An expectation value from energy bounds for a Hulthén potential with exponential terms

(a) A particle in three dimensions has H = −∇² + V with V = −4/(e^r − 1) − e^(−2r) (ħ²/2m = 1). E₀ is its lowest energy. Enclose ⟨(1 − e^(−r))⁻¹⟩₀, the average in the eigenstate of energy E₀.
(b) As in (a), with V = −4/(e^r − 1) − 2e^(−2r).

Bounds are rounded outwards (lower ones down, upper ones up). Gaps and percentages come from the rounded numbers as printed.

(a) The ground state has no node, so work among s states. On u = rψ, with u(0) = 0, H acts as −u″ + Vu. Put z = 1 − e^(−r) ∈ (0, 1), so that z′ = 1 − z and V = −4/z + 3 + 2z − z².

If H + λO ≥ e, then E₀ + λ⟨O⟩₀ ≥ e. With an upper bound on E₀, each sign of λ bounds ⟨O⟩₀ from one side. Here O = 1/z. Take u = (1 + z/6)φ with φ = z e^(−5r/3), so that u′/φ = 1/z − 7/3 − 11z/18. Averaging over the normalized φ², ⟨zⁿ⁺¹⟩/⟨zⁿ⟩ = 3(n + 3)/(3n + 19), so ⟨1/z²⟩ = 104/9, ⟨1/z⟩ = 8/3, ⟨z⟩ = 9/19, ⟨z²⟩ = 54/209, ⟨z³⟩ = 162/1045 and ⟨z⁴⟩ = 729/7315. Then
  norm = ⟨1 + z/3 + z²/36⟩ = 1 + 3/19 + 3/418 = 487/418
  kinetic = ⟨1/z² − 14/(3z) + 38/9 + 77z/27 + 121z²/324⟩ = 104/9 − 112/9 + 38/9 + 77/57 + 11/114 = 545/114
  potential = ⟨−4/z + 5/3 + 26z/9 − z²/4 − 5z³/18 − z⁴/36⟩ = −32/3 + 5/3 + 26/19 − 27/418 − 9/209 − 81/29260 = −226531/29260
and E₀ ≤ (545/114 − 226531/29260)/(487/418) < −2.5417. That decimal is used below.

For real W(r), integrating ‖u′ + Wu‖² by parts gives H = A†A + U, with A = d/dr + W and U = V + W′ − W² (it is enough to treat u that vanish near r = 0). As A†A ≥ 0, H ≥ inf U, and a number lies under U if the difference can be written with no negative term.

With λ = 1/12, V becomes −47/(12z) + 3 + 2z − z². For W = 41/16 − 1/z,
  W′ = 1/z² − 1/z and W² = 1/z² − 41/(8z) + 1681/256
  U = 5/(24z) − 913/256 + 2z − z²
  z(U + 29/12) = 5/24 − 883z/768 + 2z² − z³ = (z − 5/12)²(7/6 − z) + (5/864 − z/256) ≥ 0
so H + (1/12)O ≥ −29/12 > −2.42. Hence ⟨O⟩₀ ≥ (−29/12 + 2.5417)/(1/12) = 3751/2500 > 1.50.

With λ = −1/12, V becomes −49/(12z) + 3 + 2z − z². For W = −1/z + 13/5 + z/20,
  W′ = 1/z² − 1/z + 1/20 − z/20 and W² = 1/z² − 26/(5z) + 333/50 + 13z/50 + z²/400
  U = 7/(60z) − 361/100 + 169z/100 − 401z²/400
  z(U + 45/16) = 7/60 − 319z/400 + 169z²/100 − 401z³/400 = (z − 1/3)²(3907/3840 − 401z/400) + (27/6400)(z − 25/27)² ≥ 0
so H − (1/12)O ≥ −45/16 > −2.82. Hence ⟨O⟩₀ ≤ (−45/16 + 2.5417)/(−1/12) = 2031/625 < 3.25.

So 1.50 ≤ ⟨(1 − e^(−r))⁻¹⟩₀ ≤ 3.25, a gap of 88% of the observable's standard deviation (2.00). Numerically (uncertified) ⟨(1 − e^(−r))⁻¹⟩₀ ≈ 2.576. On the same scale the lower bound misses it by 54%, and the upper by 34%.

(b) Put z = 1 − e^(−r) ∈ (0, 1), so that z′ = 1 − z and V = −4/z + 2 + 4z − 2z².

Take u = (1 + z/4)φ with φ = z e^(−7r/4), so that u′/φ = 1/z − 9/4 − 15z/16. Averaging over the normalized φ², ⟨zⁿ⁺¹⟩/⟨zⁿ⟩ = 2(n + 3)/(2n + 13), so ⟨1/z²⟩ = 99/8, ⟨1/z⟩ = 11/4, ⟨z⟩ = 6/13, ⟨z²⟩ = 16/65, ⟨z³⟩ = 32/221 and ⟨z⁴⟩ = 384/4199. Then
  norm = ⟨1 + z/2 + z²/16⟩ = 1 + 3/13 + 1/65 = 81/65
  kinetic = ⟨1/z² − 9/(2z) + 51/16 + 135z/32 + 225z²/256⟩ = 99/8 − 99/8 + 51/16 + 405/208 + 45/208 = 1113/208
  potential = ⟨−4/z + 19z/4 + z²/8 − 3z³/4 − z⁴/8⟩ = −11 + 57/26 + 2/65 − 24/221 − 48/4199 = −373583/41990
and E₀ ≤ (1113/208 − 373583/41990)/(81/65) < −2.8455. That decimal is used below.

With λ = 1/10, V becomes −39/(10z) + 2 + 4z − 2z². For W = −1/z + 77/30 + z/10,
  W′ = 1/z² − 1/z + 1/10 − z/10 and W² = 1/z² − 77/(15z) + 5749/900 + 77z/150 + z²/100
  U = 7/(30z) − 3859/900 + 254z/75 − 201z²/100
  z(U + 27/10) = 7/30 − 1429z/900 + 254z²/75 − 201z³/100 = (z − 1/3)²(307/150 − 201z/100) + 4/675 ≥ 0
so H + (1/10)O ≥ −27/10 = −2.7. Hence ⟨O⟩₀ ≥ (−27/10 + 2.8455)/(1/10) = 291/200 > 1.45.

With λ = −1/10, V becomes −41/(10z) + 2 + 4z − 2z². For W = −1/z + 8/3 + z/10,
  W′ = 1/z² − 1/z + 1/10 − z/10 and W² = 1/z² − 16/(3z) + 311/45 + 8z/15 + z²/100
  U = 7/(30z) − 433/90 + 101z/30 − 201z²/100
  z(U + 97/30) = 7/30 − 71z/45 + 101z²/30 − 201z³/100 = (z − 1/3)²(152/75 − 201z/100) + (11/1350 − z/300) ≥ 0
so H − (1/10)O ≥ −97/30 > −3.24. Hence ⟨O⟩₀ ≤ (−97/30 + 2.8455)/(−1/10) = 2327/600 < 3.88.

So 1.45 ≤ ⟨(1 − e^(−r))⁻¹⟩₀ ≤ 3.88, a gap of 118% of the observable's standard deviation (2.06). Numerically (uncertified) ⟨(1 − e^(−r))⁻¹⟩₀ ≈ 2.648. On the same scale the lower bound misses it by 58%, and the upper by 60%.